Quantum energy of scalar vibrations on the quartz net with two types of bond at T = 1/4

The infinite quartz net has sites A, B and C in each cell (r₁,r₂,r₃). With a bare letter meaning cell 0, the bonds of type 1 are the translates of A–B(−1,0,0), A–C(−1,0,−1) and B–C; those of type 2 are the translates of A–B, A–C(0,−1,−1) and B–C(0,−1,0). Each site has one displacement u, with mass 2 on A and 1 on B, C and a pinning energy (1/2)u². Bonds have energy ½κ(u − u′)², with κ = 3 on type 1 and 1 on type 2. With ħ and Boltzmann's constant 1, bound W, the excess of the quantum over the classical mean energy per mode.

Bounds are rounded outwards (lower ones down, upper ones up), and the gaps between them come from the printed numbers.

W is the mean of g = T(y coth y − 1), y = 2√x, over the eigenvalues x = ω² of D, the matrix of force constants with each row divided by the mass of its site. As a sum of 2Tx/(x + ν²) over Matsubara frequencies ν, g(x) has derivatives of alternating sign. The absolute entries of D map the site weights (1, 2, 2) to (25/2, 30, 30), at most 15 times as much, so x ≤ 15, and pinning gives x ≥ 1/2.

Site A has two springs of 3 to mass 1 and two springs of 1 to mass 1, so Dᵢᵢ = 9/2 and (D²)ᵢᵢ = (9/2)² + 2×9/2 + 2×1/2 = 121/4.
Each of the two sites B and C has one spring of 3 to mass 2, one spring of 3 to mass 1, one spring of 1 to mass 2 and one spring of 1 to mass 1, so Dᵢᵢ = 9 and (D²)ᵢᵢ = 9² + 9/2 + 9 + 1/2 + 1 = 96.

For k = 0, 1, …, the moments mₖ = ⟨xᵏ⟩ begin 1, 15/2, 889/12, 6651/8, 476417/48, 3923355/32, 296888017/192, 2530318155/128. The means of (15 − x)xᵏ begin 15/2, 461/12, 2239/8, 122173/48, 840815/32, 56213933/192. Those of (x − 1/2)xᵏ begin 7, 211/3, 2383/3, 28529/3, 705853/6, 4454968/3, and with both factors 104/3, 782/3, 7216/3, 150017/6.

A Gauss, Radau or Lobatto rule replaces the spectrum by a few weighted nodes with the same moments up to order K, fixing none, one or both ends of x's range as nodes. The others are the roots of a polynomial that is orthogonal under the weight which vanishes at those ends. The rule integrates a Hermite interpolant of g, whose remainder has one sign, so rules with a node at 1/2 give lower bounds and the others upper bounds.
K = 1: Lobatto gives (15/29) g(1/2) + (14/29) g(15) ≈ 0.0765 + 0.8142, so W ≥ 0.890.
   Gauss gives g(15/2), so W ≤ 1.120.
K = 2: Radau gives (107/401) g(1/2) + (294/401) g(211/21) ≈ 0.039 + 0.979, so W ≥ 1.018.
   Radau gives (675/889) g(461/90) + (214/889) g(15) ≈ 0.670 + 0.406, so W ≤ 1.076.
K = 3: Lobatto gives 0.1766 g(1/2) + 0.6602 g(391/52) + 0.1632 g(15) ≈ 0.026 + 0.740 + 0.275, so W ≥ 1.041.
   Gauss, from the roots of 642x² − 9927x + 26891, gives 0.5273 g(3.502) + 0.4727 g(11.96) ≈ 0.3621 + 0.6992, so W ≤ 1.062.
K = 4: Radau, from the roots of 2761x² − 48148x + 170465, gives 0.09450 g(1/2) + 0.51130 g(4.9396) + 0.39420 g(12.499) ≈ 0.01398 + 0.44052 + 0.59828, so W ≥ 1.0527.
   Radau, from the roots of 22436x² − 300156x + 700229, gives 0.4460 g(3.010) + 0.464781 g(10.3681) + 0.08924 g(15) ≈ 0.27614 + 0.63210 + 0.15050, so W ≤ 1.0588.
K = 5: Lobatto, from the roots of 138940x² − 2157972x + 6585991, gives 0.066936 g(1/2) + 0.46576 g(4.1733) + 0.408264 g(11.3584) + 0.059036 g(15) ≈ 0.00990 + 0.35957 + 0.58591 + 0.09956, so W ≥ 1.0549.
   Gauss, from the roots of 95308x³ − 2176992x² + 13941031x − 22515597, gives 0.3335 g(2.455) + 0.3536 g(7.422) + 0.31291 g(12.965) ≈ 0.1789 + 0.3933 + 0.4851, so W ≤ 1.0573.

Gaps are relative to the last row's midpoint, W ≈ 1.06, and some odd K are skipped.
K | W ≥ | W ≤ | gap/W
6 | 1.05653 | 1.05711 | 0.055%
7 | 1.05678 | 1.05701 | 0.022%
8 | 1.056875 | 1.056962 | 0.0082%
10 | 1.056917 | 1.056931 | 0.0013%
12 | 1.0569239 | 1.0569260 | 0.00020%
13 | 1.05692480 | 1.05692556 | 7.2×10⁻⁵%
These rules and 16 exact moments took 0.1 s. The Wigner–Kirkwood series begins 5/2 − 889/135 + 2956/105 − 1905668/14175 ≈ −110.4, with growing terms. Over a range of T, K = 8 gives:
T | W ≥ | W ≤
1 | 0.543335 | 0.543336
1/2 | 0.835044 | 0.835046
1/4 | 1.056875 | 1.056962
1/8 | 1.18049 | 1.18081
1/16 | 1.24296 | 1.24331

The derivatives of √x and ln x alternate too, so the K = 13 rules put the zero-point energy per mode at 1.305682 ≤ ⟨ω⟩/2 ≤ 1.305698. Applied to T ln(2 sinh y), which includes the classical T ln(ω/T), they give the whole free energy per mode, 1.305449 ≤ f ≤ 1.305476.